Two charged anyons with statistics parameter 1/4 in a trap, between two solvable couplings

Two anyons in a plane gain the phase exp(iπα), α = 1/4, on exchange, and their wavefunction vanishes at contact. They have H = ½(p₁² + p₂² + r₁² + r₂²) + V in oscillator units, with V = 4/r at distance r. E is the lowest level with relative angular momentum −2 + α and an unexcited centre of mass.

Bounds are rounded outwards (lower ones down, upper ones up), and λ's fraction of the way between the solvable couplings is rounded down. Relative errors come from the printed numbers.

Write the state as f(r) times the free r^(7/4) exp(−r²/4). On f, H = 15/4 + K + V, and means ⟨…⟩ have the weight r^(9/2) exp(−r²/2). Here Krᵏ = k rᵏ − k(k + 7/2) rᵏ⁻². With V = λ/r and ε = E − 15/4, f = Σcₖrᵏ needs k(k + 7/2)cₖ = λcₖ₋₁ + (k − 2 − ε)cₖ₋₂, with c₀ = 1.

To end at degree 1 the series needs ε = 1, and then c₁ = (2/9)λ and c₂ = −1/11 + (2/99)λ². The largest zero of c₂, λ² = 9/2, λ ≈ 2.121320, gives the nodeless ground state f ≈ 1 + 0.4714r.

To end at degree 2 the series needs ε = 2, and then c₁ = (2/9)λ, c₂ = −2/11 + (2/99)λ² and c₃ = −(80/3861)λ + (4/3861)λ³. The largest zero of c₃, λ² = 20, λ ≈ 4.472136, gives likewise f ≈ 1 + 0.9938r + 0.2222r².

ε(λ) is concave, being a minimum of linear functions, and λ = 4 lies at least 0.79916 of the way from 2.121320 to 4.472136, so ε ≥ 1 + 0.79916 ≥ 1.7991. The two exact states, used as trial states, give the tangents 1 + 1.87868 × 0.447242 ≤ 1.8403 and 2 − 0.472136 × 0.405637 ≤ 1.8085, whose slopes are their means of 1/r. The chord can be rescaled. Give the first problem 0.21 of the relative kinetic energy and 0.169 of the trap, and the second the rest. They use 2.121320(0.21³ × 0.169)^¼ + 4.472136(0.79³ × 0.831)^¼ ≈ 3.9999 of λ, so ε ≥ (15/4)√(0.21 × 0.169) + (19/4)√(0.79 × 0.831) − 11/4 ≥ 1.8050.

At λ = 4 itself, take ε = 1.741, the best from a scan, and stop at degree 2, working with exact coefficients and rounding only for display:
f ≈ 1 + (8/9)r + 0.16496r²
(K + V − 1.741)f ≈ 0.001172r + 0.04272r².
Both are positive, so Barta gives ε ≥ 1.741.

⟨Krᵏ⟩ = 0 and ⟨r⟩ = μ = √2 Γ(13/4)/Γ(11/4) ≈ 2.241535 give ⟨r²⟩ = 11/2, ⟨r³⟩ = (13/2)μ and ⟨r⁴⟩ = 165/4. So Barta's unrounded f has ⟨f²⟩ ≈ 16.540, mean 1.741 + 0.0659115 and variance 0.0002966. The series ends at degree 3 with one change of sign at λ ≈ 2.301, where the second level is therefore at least 3, and it rises with λ, so Temple subtracts 0.0002966/(3 − 1.8069115).

Against the estimate ε ≈ 1.80675859 from 14 powers:
method | ε | relative error
chord | ≥ 1.7991 | 0.42%
rescaled chord | ≥ 1.8050 | 0.097%
series of degree 2 | ≥ 1.741 | 3.6%
Temple | ≥ 1.806662 | 0.0053%
better tangent | ≤ 1.8085 | 0.096%
mean of Barta's f | ≤ 1.80692 | 0.0089%
Hence 5.556662 ≤ E ≤ 5.55692.